Temple's inequality by Wick ordering in three dimensions

(a) A particle in three dimensions has H = −∇² + V with V = x⁴ + x²y²/5 + x²z²/4 + y⁴/5 + z⁴/5 + 4x² + y² + z² (ħ²/2m = 1). E₀ is its lowest energy. Enclose E₀ from the mean and variance of H in a Gaussian.
(b) As in (a), with V = x⁴ + x²y²/5 + x²z²/4 + y⁴/5 + z⁴/4 + 4x² + y² + z².
(c) As in (a), with V = x⁴ + x²y²/5 + x²z²/4 + y⁴/5 + z⁴ + 4x² + y² + z².

Bounds are rounded outwards (lower ones down, upper ones up), and energy variances are rounded up. Gaps and percentages come from the rounded numbers as printed.

(a) The ground state is unchanged by every reversal of coordinates that keeps V; let E₁ be the next such level. With V₀ = 49x²/9 + 16y²/9 + 16z²/9,
  V − V₀ = (x² + y²/10 − 13/18)² + (19/100)(y² − 5/3)² + (1/5)(z² − 35/18)² + x²z²/4 − 65/36
V₀'s first such excited state is the one that grows as y² times its Gaussian, at 7/3 + 4/3 + 4/3 + 8/3 + 8/3 = 31/3, so E₁ ≥ 31/3 − 65/36 > 17/2 = ρ. If E₁ ≥ ρ, then (H − E₀)(H − ρ) ≥ 0, so a state of mean energy η < ρ and variance σ² gives Temple's bounds η − σ²/(ρ − η) ≤ E₀ ≤ η.

If a Gaussian φ² gives x the variance α, the Wick powers :x²: = x² − α, :x³: = x³ − 3αx and :x⁴: = x⁴ − 6αx² + 3α² are orthogonal, with ⟨(:xⁿ:)²⟩ = n!αⁿ. Mixed powers are their products. In them, the constant term of Hφ/φ is η and the rest gives σ².

Take φ = e^(−5x²/4 − 3y²/4 − 3z²/4), with variances (1/5, 1/3, 1/3). Then
  Hφ/φ = x⁴ + x²y²/5 + x²z²/4 + y⁴/5 + z⁴/5 − 9x²/4 − 5y²/4 − 5z²/4 + 11/2
    = :x⁴: + (1/5):x²y²: + (1/4):x²z²: + (1/5):y⁴: + (1/5):z⁴: − (9/10):x²: − (81/100):y²: − (4/5):z²: + 9/2
  σ² = (24/625) + (1/5)²(4/225) + (1/4)²(4/225) + (1/5)²(8/27) + (1/5)²(8/27) + (9/10)²(2/25) + (81/100)²(2/9) + (4/5)²(2/9) ≤ 0.417
with 35% of that from :y²:. So η = 9/2 and E₀ ≥ 9/2 − 0.417/(17/2 − 9/2) = 17583/4000 > 4.3957.

Take φ = e^(−7x²/6 − 5y²/8 − 5z²/8), with variances (3/14, 2/5, 2/5). Then
  Hφ/φ = x⁴ + x²y²/5 + x²z²/4 + y⁴/5 + z⁴/5 − 13x²/9 − 9y²/16 − 9z²/16 + 29/6
    = :x⁴: + (1/5):x²y²: + (1/4):x²z²: + (1/5):y⁴: + (1/5):z⁴: + (67/3150):x²: − (111/2800):y²: − (81/2800):z²: + 326497/73500
  σ² = (243/4802) + (1/5)²(36/1225) + (1/4)²(36/1225) + (1/5)²(384/625) + (1/5)²(384/625) + (67/3150)²(9/98) + (111/2800)²(8/25) + (81/2800)²(8/25) ≤ 0.104
with 49% of that from :x⁴:. So η = 326497/73500 and E₀ ≥ 326497/73500 − 0.104/(17/2 − 326497/73500) > 4.4165.

So 4.4165 ≤ E₀ ≤ 4.4422, a gap of 0.58% of the zero-point energy. Numerically (uncertified) E₀ ≈ 4.43511. On the same scale the lower bounds 4.3957 and 4.4165 miss it by 0.89% and 0.42%, and the upper bounds 4.5000 and 4.4422 by 1.5% and 0.16%.

(b) With V₀ = 49x²/9 + 16y²/9 + 16z²/9,
  V − V₀ = (x² + y²/10 + z²/8 − 13/18)² + (19/100)(y² − 5z²/76 − 5/3)² + (71/304)(z² − 874/639)² − 3799/2556
V₀'s first such excited state is the one that grows as y² times its Gaussian, at 7/3 + 4/3 + 4/3 + 8/3 + 8/3 = 31/3, so E₁ ≥ 31/3 − 3799/2556 > 44/5 = ρ.

Take φ = e^(−5x²/4 − 3y²/4 − 3z²/4), with variances (1/5, 1/3, 1/3). Then
  Hφ/φ = x⁴ + x²y²/5 + x²z²/4 + y⁴/5 + z⁴/4 − 9x²/4 − 5y²/4 − 5z²/4 + 11/2
    = :x⁴: + (1/5):x²y²: + (1/4):x²z²: + (1/5):y⁴: + (1/4):z⁴: − (9/10):x²: − (81/100):y²: − (7/10):z²: + 271/60
  σ² = (24/625) + (1/5)²(4/225) + (1/4)²(4/225) + (1/5)²(8/27) + (1/4)²(8/27) + (9/10)²(2/25) + (81/100)²(2/9) + (7/10)²(2/9) ≤ 0.391
with 37% of that from :y²:. So η = 271/60 and E₀ ≥ 271/60 − 0.391/(44/5 − 271/60) > 4.425.

Take φ = e^(−7x²/6 − 2y²/3 − 2z²/3), with variances (3/14, 3/8, 3/8). Then
  Hφ/φ = x⁴ + x²y²/5 + x²z²/4 + y⁴/5 + z⁴/4 − 13x²/9 − 7y²/9 − 7z²/9 + 5
    = :x⁴: + (1/5):x²y²: + (1/4):x²z²: + (1/5):y⁴: + (1/4):z⁴: + (101/10080):x²: − (359/1260):y²: − (163/1008):z²: + 56083/12544
  σ² = (243/4802) + (1/5)²(81/3136) + (1/4)²(81/3136) + (1/5)²(243/512) + (1/4)²(243/512) + (101/10080)²(9/98) + (359/1260)²(9/32) + (163/1008)²(9/32) ≤ 0.133
with 38% of that from :x⁴:. So η = 56083/12544 and E₀ ≥ 56083/12544 − 0.133/(44/5 − 56083/12544) > 4.440.

So 4.440 ≤ E₀ ≤ 4.471, a gap of 0.70% of the zero-point energy. Numerically (uncertified) E₀ ≈ 4.4581. On the same scale the lower bounds 4.425 and 4.440 miss it by 0.74% and 0.41%, and the upper bounds 4.517 and 4.471 by 1.3% and 0.29%.

(c) With V₀ = 49x²/9 + 16y²/9 + 16z²/9,
  V − V₀ = (x² + y²/10 + z²/8 − 13/18)² + (19/100)(y² − 5z²/76 − 5/3)² + (299/304)(z² − 38/117)² − 1619/1404
V₀'s first such excited state is the one that grows as y² times its Gaussian, at 7/3 + 4/3 + 4/3 + 8/3 + 8/3 = 31/3, so E₁ ≥ 31/3 − 1619/1404 > 91/10 = ρ.

Take φ = e^(−x² − y²/2 − z²), with variances (1/4, 1/2, 1/4). Then
  Hφ/φ = x⁴ + x²y²/5 + x²z²/4 + y⁴/5 + z⁴ − 3z² + 5
    = :x⁴: + (1/5):x²y²: + (1/4):x²z²: + (1/5):y⁴: + :z⁴: + (133/80):x²: + (13/20):y²: − (23/16):z²: + 1541/320
  σ² = (3/32) + (1/5)²(1/16) + (1/4)²(1/64) + (1/5)²(3/2) + (3/32) + (133/80)²(1/8) + (13/20)²(1/2) + (23/16)²(1/8) ≤ 1.07
with 32% of that from :x²:. So η = 1541/320 and E₀ ≥ 1541/320 − 1.07/(91/10 − 1541/320) > 4.565.

Take φ = e^(−6x²/5 − 3y²/5 − 9z²/10), with variances (5/24, 5/12, 5/18). Then
  Hφ/φ = x⁴ + x²y²/5 + x²z²/4 + y⁴/5 + z⁴ − 44x²/25 − 11y²/25 − 56z²/25 + 27/5
    = :x⁴: + (1/5):x²y²: + (1/4):x²z²: + (1/5):y⁴: + :z⁴: − (643/1800):x²: + (61/600):y²: − (417/800):z²: + 10207/2160
  σ² = (625/13824) + (1/5)²(625/20736) + (1/4)²(625/46656) + (1/5)²(625/864) + (625/4374) + (643/1800)²(25/288) + (61/600)²(25/72) + (417/800)²(25/162) ≤ 0.276
with 52% of that from :z⁴:. So η = 10207/2160 and E₀ ≥ 10207/2160 − 0.276/(91/10 − 10207/2160) > 4.662.

So 4.662 ≤ E₀ ≤ 4.726, a gap of 1.4% of the zero-point energy. Numerically (uncertified) E₀ ≈ 4.7036. On the same scale the lower bounds 4.565 and 4.662 miss it by 2.9% and 0.88%, and the upper bounds 4.816 and 4.726 by 2.4% and 0.48%.